A strict-correlation bound on the ground state of three electrons hopping on 10 sites of a square lattice

A finite lattice model has three spin-½ electrons, at most two per site. The sites are A (0,0), B (1,0), C (2,0), D (1,1), E (2,1), F (3,1), G (1,2), H (2,2), J (3,2), K (2,3):

  A B C
    D E F
    G H J
      K

The softened Coulomb pair energy 180/(r + 1) is rounded to w = 90, 75, 60, 56, 47, 45, 43, 39 at squared distances r² = 1, 2, 4, 5, 8, 9, 10, 13. A pair on one site has w = 180. A uniform field, adding 27 per unit of the first coordinate, gives the rounded site energies v = A 0, B 27, C 54, D 27, E 54, F 81, G 27, H 54, J 81, K 54. With n_i counting the particles on site i, the Hamiltonian is Ĥ = T + Σ v_i n_i + W, where W is the total repulsion and T hops with amplitude −t = −20 along the bonds AB, BC, BD, CE, DE, DG, EF, EH, FJ, GH, HJ, HK. E₀ is its lowest eigenvalue.

Bounds are rounded outwards (lower ones down, upper ones up). Gaps come from the printed numbers.

The pair energies are
    A   B   C   D   E   F   G   H   J   K
A 180  90  60  75  56  43  56  47  39  39
B     180  90  90  75  56  60  56  47  43
C         180  75  90  75  56  60  56  45
D             180  90  60  90  75  56  56
E                 180  90  75  90  75  60
F                     180  56  75  90  56
G                         180  90  60  75
H                             180  90  90
J                                 180  75
K                                     180

Upper bounds. Without hopping, a best configuration (list of occupied sites) is ADK, with repulsion 75 + 39 + 56 = 170 and site energy 81, so E₀ ≤ 251. A trial vector from diagonalizing 450 states of least |S_z| gives E₀ ≤ 172.38, with ⟨n⟩ = A 0.88, B 0.26, C 0.14, D 0.30, E 0.26, F 0.08, G 0.37, H 0.38, J 0.10, K 0.22 (rounding makes them total 2.99). Gaps are relative to the 78.62 that hopping gains.

Lower bounds. For any potential u, Ĥ = (T + Σ (v_i + u_i) n_i) + (W − Σ u_i n_i). The first part describes free fermions, and is at least the sum of its lowest filled levels, which are rounded down here. The second is classical, and is at least its minimum over the 210 configurations.
1. Take u = 0. The filled levels sum to −2·19.04 − 4.37 = −42.45. The classical minimum is 138, at AFK. So E₀ ≥ 95.55 (gap 98%).
2. Take u = −v, which leaves bare hopping. The filled levels sum to −2·55.36 − 33.82 = −144.54. The classical minimum is 170 + 81 = 251, at ADK (tied with AGK). So E₀ ≥ 106.46 (gap 84%).
3. Take the mean field of the trial occupations, Σ_{j≠i} w_ij ⟨n_j⟩ + 90⟨n_i⟩, rounded and shifted: u = (25, 46, 22, 57, 44, 4, 36, 35, 2, 0). The filled levels sum to 2·15.09 + 28.81 = 58.99. The classical minimum is 197 − 117 = 80, at ADH. So E₀ ≥ 138.99 (gap 42%).
4. Maximize over u, which is Kohn–Sham theory with the strictly correlated functional, and round: u = (36, 50, 24, 54, 39, 7, 32, 27, 0, 0). The filled levels sum to 2·20.83 + 28.71 = 70.37. The classical minimum is 193 − 113 = 80, at ABH (tied with ACG, ACH, ADH, ADJ, ADK, AEG, AEK and AFG). So E₀ ≥ 150.37 (gap 28%).

Before u is rounded, mixtures of the free ground states and of the classical minima share one density, A 1.00, B 0.37, C 0.12, D 0.25, E 0.21, F 0.05, G 0.36, H 0.38, J 0.09, K 0.18 (uncertified; rounding makes them total 3.01). The determinant of the filled levels is itself a trial state, with energy at most 195.6. The gap of 22.01 has two sources: the trial vector lies 9.56 above step 4's sum of levels and 12.45 above its classical minimum. Eight of the vector's likeliest configurations are
configuration | repulsion W | Σu | W − Σu above its minimum | probability
ADH | 75 + 47 + 75 = 197 | 117 | 0 | 0.084
AEG | 56 + 56 + 75 = 187 | 107 | 0 | 0.070
AGH | 56 + 47 + 90 = 193 | 95 | 18 | 0.057
ADK | 75 + 39 + 56 = 170 | 90 | 0 | 0.053
AEH | 56 + 47 + 90 = 193 | 102 | 11 | 0.052
ABH | 90 + 47 + 56 = 193 | 113 | 0 | 0.050
ACH | 60 + 47 + 60 = 167 | 87 | 0 | 0.039
ACG | 60 + 56 + 56 = 172 | 92 | 0 | 0.038

Changing the hopping, with u optimized anew and each gap relative to that hopping's gain:
t | E₀ ≥, with u = 0 | E₀ ≥, best u | E₀ ≤ | gap
2 | 161.7 | 245.42 | 247.79 | 74%
5 | 155.4 | 233.00 | 240.30 | 68%
20 | 95.5 | 150.37 | 172.38 | 28%
50 | −98.4 | −45.39 | −15.38 | 11%
200 | −1170.9 | −1113.95 | −1077.03 | 2.8%